Proving Temple's hypothesis for ¹Σg⁺, ³Σu⁺ and ¹Σu⁺ in two electrons on four charges 5/4 (line with spacings R, 2R and R, R = 1.5 bohr)

Two electrons move in the continuum around fixed point charges: X(1), X(2), X(3) and X(4) lie on a line in that order, with spacings R, 2R and R, where R = 1.5. In atomic units Ĥ = h₁ + h₂ + 1/r₁₂, with h = −∇²/2 − (5/4)/r_X(1) − (5/4)/r_X(2) − (5/4)/r_X(3) − (5/4)/r_X(4). Energies omit the Coulomb energy among the centres, 2·(25/16)/1.5 + (25/16)/3 + 2·(25/16)/4.5 + (25/16)/6 ≈ 3.559. The point group is D∞h, of whose rotations about the z axis only multiples of 45° are used to sort the states. In each of the sectors ¹Σg⁺ (totally symmetric), ³Σu⁺ (transforming like z) and ¹Σu⁺, the levels are E₀ ≤ E₁ ≤ …, with each multiplet counted once. How much repulsion must a bound on E₁ keep for Temple's inequality to bound E₀?

Bounds are rounded outwards (lower ones and ρ down, upper ones up). Gaps and widths come from the printed numbers, and the gaps are rounded up.

For a normalized ψ of K symmetrized correlated Gaussians, λ = ⟨Ĥ⟩ is an upper bound and r = (Ĥ − λ)ψ is the residual. If λ < ρ ≤ E₁, then (Ĥ − E₀)(Ĥ − ρ) ≥ 0, which gives Temple's E₀ ≥ λ − ‖r‖²/(ρ − λ). Even with half its kinetic energy, h is certified to stay above −3.7. So with T the electrons' kinetic energy and any s > 0, Ĥ + c ≥ (T + s)/2 for c = 7.4 + s/2. Dividing the product by Ĥ + c discounts the residual's short wavelengths, and gives the weighted bound E₀ ≥ λ − μ(ρ + c)/(ρ − λ) for a certified μ ≥ 2⟨r|(T + s)⁻¹|r⟩. Both norms are rounded up far enough to cover the rounding of λ.

The states of h below −0.589 are counted by the eigenvalues above 1 of its Birman–Schwinger kernel. Expanding that in 1540 Sturmians, with a bound on the rest, shows that eigenvalue number 27 is at most 0.986, so there are only 26: 6×σg + 4×σu + 3×πu + 2×πg + δg + δu + φu. Gaussian orbitals |i⟩ approximate those, and πg + σg + πu more allow for correlation. Bounds on their residuals prove h ≥ Σ eᵢ|i⟩⟨i| − 0.589(1 − P), where P projects on all 31. These are the main ones used below, with their radius about the centre of charge, their mean inverse distance from each kind of centre (which shows where they sit) and their e:

orbital | √⟨r²⟩ | ⟨1/r_X(1)⟩ | ⟨1/r_X(2)⟩ | e
1σg | 2.24 | 0.56 | 0.77 | −2.4020
1σu | 2.42 | 0.62 | 0.75 | −2.3432
2σg | 2.66 | 0.61 | 0.53 | −1.7265
2σu | 2.94 | 0.63 | 0.61 | −1.5195
3σg | 3.3 | 0.30 | 0.44 | −1.1287
4σg | 4.0 | 0.32 | 0.36 | −0.8611

Without repulsion a configuration has its bare energy, the sum of its e. A state with an electron outside P is only known to lie above −2.4020 − 0.589 = −2.9910, a ceiling on every bound from these orbitals. Bazley's projection restores part of the repulsion: by Cauchy–Schwarz, 1/r₁₂ is at least the operator that is (Q r₁₂ Q)⁻¹ on a set Q of configurations and 0 elsewhere, so that replacement lowers every level. A bound is set either by an eigenvalue of the matrix inside Q or by something left outside. Q starts from the lowest two configurations. Each later step adds the lowest one outside if that holds the bound down, and otherwise the one that gains most at that step. The first few give a certificate: with their bare energies D on a diagonal and a rounded matrix M ≥ Q r₁₂ Q, completing squares in D + M⁻¹ − x leaves as many negative ones as there are eigenvalues below x. That is done with the exact M⁻¹ and shown rounded, without terms under 0.0005, and rounding M and x can leave it a little below the table's row for the same configurations. The conclusions use each table's last row, and not these short certificates. Each table also shows how far below λ the two bounds on E₀ fall with that ρ, rounded up.

¹Σg⁺ has 7·8/2 (σg⊗σg) + 4·5/2 (σu⊗σu) + 4·5/2 (πu⊗πu) + 3·4/2 (πg⊗πg) + 1·2/2 (δg⊗δg) + 1·2/2 (δu⊗δu) + 1·2/2 (φu⊗φu) = 57 configurations. With K = 256 (87 s), λ = −4.4966587, ‖r‖² = 0.0179, s = 1, c = 7.9 and μ = 1.30×10⁻⁶.

added to Q | its bare energy | ρ set by | ρ | ρ − λ | Temple gap | weighted gap
nothing |  | (1σu)² | −4.687 | −0.1903413 | no bound | no bound
(1σg)² | −2.4020 − 2.4020 = −4.8040 | Q's matrix | −4.444 | 0.0526587 | 0.340 | 0.0000854
(1σu)² | −2.3432 − 2.3432 = −4.6864 | 1σg 2σg | −4.129 | 0.3676587 | 0.0487 | 0.0000134
1σg 2σg | −2.4020 − 1.7265 = −4.1285 | Q's matrix | −4.098 | 0.3986587 | 0.0450 | 0.0000124
(2σg)² | −1.7265 − 1.7265 = −3.4530 | Q's matrix | −4.089 | 0.4076587 | 0.0440 | 0.0000122
1σg 3σg | −2.4020 − 1.1287 = −3.5307 | Q's matrix | −4.082 | 0.4146587 | 0.0432 | 0.0000120
(2σu)² | −1.5195 − 1.5195 = −3.0390 | Q's matrix | −4.075 | 0.4216587 | 0.0425 | 0.0000118
all 57 |  | Q's matrix | −4.043 | 0.4536587 | 0.0395 | 0.0000111

In this order it takes one configuration to lift ρ above λ. For the first three, with x = −4.1:

rows of M | rows of M⁻¹, to four decimals | diagonal of D + M⁻¹ − x
2.78  −1.31  0.54 | 0.4574  0.1938  −0.0329 | −0.2466
−1.31  2.96  −0.78 | 0.1938  0.4456  0.0835 | −0.1408
0.54  −0.78  2.91 | −0.0329  0.0835  0.3721 | 0.3436

The quadratic form is about 0.344(v₃ − 0.096v₁ + 0.243v₂)² − 0.250(v₁ − 0.808v₂)² + 0.0019v₂². Outside Q nothing is below 1σu 2σu at −3.8627, so E₁ ≥ −4.1, against the table's −4.098.

³Σu⁺ has 7·4 (σg⊗σu) + 4·3 (πu⊗πg) + 1·1 (δg⊗δu) = 41 configurations. With K = 256 (98 s), λ = −4.49205151, ‖r‖² = 0.0160, s = 2, c = 8.4 and μ = 6.22×10⁻⁷.

added to Q | its bare energy | ρ set by | ρ | ρ − λ | Temple gap | weighted gap
nothing |  | 1σu 2σg | −4.070 | 0.42205151 | 0.0380 | 0.00000639
1σg 1σu | −2.4020 − 2.3432 = −4.7452 | 1σu 2σg | −4.070 | 0.42205151 | 0.0380 | 0.00000639
1σu 2σg | −2.3432 − 1.7265 = −4.0697 | 1σg 2σu | −3.922 | 0.57005151 | 0.0281 | 0.00000489
1σg 2σu | −2.4020 − 1.5195 = −3.9215 | Q's matrix | −3.778 | 0.71405151 | 0.0225 | 0.00000403
2σg 2σu | −1.7265 − 1.5195 = −3.2460 | Q's matrix | −3.766 | 0.72605151 | 0.0221 | 0.00000397
1σu 4σg | −2.3432 − 0.8611 = −3.2043 | Q's matrix | −3.761 | 0.73105151 | 0.0219 | 0.00000395
2σu 4σg | −1.5195 − 0.8611 = −2.3806 | Q's matrix | −3.760 | 0.73205151 | 0.0219 | 0.00000395
all 41 |  | Q's matrix | −3.757 | 0.73505151 | 0.0218 | 0.00000393

Dropping the repulsion already gives ρ > λ. For the first three, with x = −3.779:

rows of M | rows of M⁻¹, to four decimals | diagonal of D + M⁻¹ − x
4.19  −0.89  0.61 | 0.2548  0.0567  −0.0282 | −0.7114
−0.89  3.46  −1.08 | 0.0567  0.3341  0.0977 | 0.0434
0.61  −1.08  3.34 | −0.0282  0.0977  0.3361 | 0.1936

The quadratic form is about −0.711(v₁ − 0.080v₂ + 0.040v₃)² + 0.195(v₃ + 0.490v₂)² + 0.0012v₂². Outside Q nothing is below 1σu 3σg at −3.4719, so E₁ ≥ −3.779, against the table's −3.778.

¹Σu⁺ has 7·4 (σg⊗σu) + 4·3 (πu⊗πg) + 1·1 (δg⊗δu) = 41 configurations. With K = 256 (82 s), λ = −4.0106054, ‖r‖² = 0.0292, s = 2, c = 8.4 and μ = 4.15×10⁻⁶.

added to Q | its bare energy | ρ set by | ρ | ρ − λ | Temple gap | weighted gap
nothing |  | 1σu 2σg | −4.070 | −0.0593946 | no bound | no bound
1σg 1σu | −2.4020 − 2.3432 = −4.7452 | 1σu 2σg | −4.070 | −0.0593946 | no bound | no bound
1σu 2σg | −2.3432 − 1.7265 = −4.0697 | 1σg 2σu | −3.922 | 0.0886054 | 0.330 | 0.0002098
1σg 2σu | −2.4020 − 1.5195 = −3.9215 | Q's matrix | −3.763 | 0.2476054 | 0.118 | 0.0000778
1σu 4σg | −2.3432 − 0.8611 = −3.2043 | Q's matrix | −3.757 | 0.2536054 | 0.116 | 0.0000760
1σu 3σg | −2.3432 − 1.1287 = −3.4719 | Q's matrix | −3.754 | 0.2566054 | 0.114 | 0.0000752
2σg 2σu | −1.7265 − 1.5195 = −3.2460 | Q's matrix | −3.752 | 0.2586054 | 0.113 | 0.0000746
all 41 |  | Q's matrix | −3.747 | 0.2636054 | 0.111 | 0.0000733

In this order it takes two configurations to lift ρ above λ. For the first three, with x = −3.763:

rows of M | rows of M⁻¹, to four decimals | diagonal of D + M⁻¹ − x
1.565  −0.218  0.271 | 0.6505  0.0285  −0.0438 | −0.3317
−0.218  2.846  −1.387 | 0.0285  0.4498  0.1974 | 0.1431
0.271  −1.387  3.121 | −0.0438  0.1974  0.4119 | 0.2534

The quadratic form is about −0.332(v₁ − 0.086v₂ + 0.132v₃)² + 0.259(v₃ + 0.747v₂)² + 0.0009v₂². Outside Q nothing is below 1σu 3σg at −3.4719, so E₁ ≥ −3.763.

Below, E₀ is enclosed by λ and the smallest gap. Separate Ritz calculations bound E₁ from above. The width of E₀'s enclosure is given relative to the ionization energy (the ion's ground energy, from a separate trial function, less this level's upper bound: −2.401 + 4.496 = 2.095 for ¹Σg⁺, −2.401 + 4.492 = 2.091 for ³Σu⁺, −2.401 + 4.010 = 1.609 for ¹Σu⁺).

sector | leading configurations of E₀ → E₁ (uncertified) | E₀ | width | E₁ | E₁ − E₀
¹Σg⁺ | (1σg)² (59%) → (1σu)² (51%) | [−4.4966698, −4.4966587] | 0.00053% | [−4.043, −3.982] | [0.453, 0.515]
³Σu⁺ | 1σg 1σu (99%) → 1σu 2σg (76%) | [−4.49205544, −4.49205151] | 0.00019% | [−3.757, −3.748] | [0.735, 0.745]
¹Σu⁺ | 1σg 1σu (86%) → 1σu 2σg (55%) | [−4.0106787, −4.0106054] | 0.0046% | [−3.747, −3.728] | [0.263, 0.283]

The lowest triplet is ³Σu⁺, as the same methods give ³Σg⁺ ≥ −3.8160, ³Πu ≥ −3.4155, ³Πg ≥ −3.3752 and at least −3.0222 in every other sector.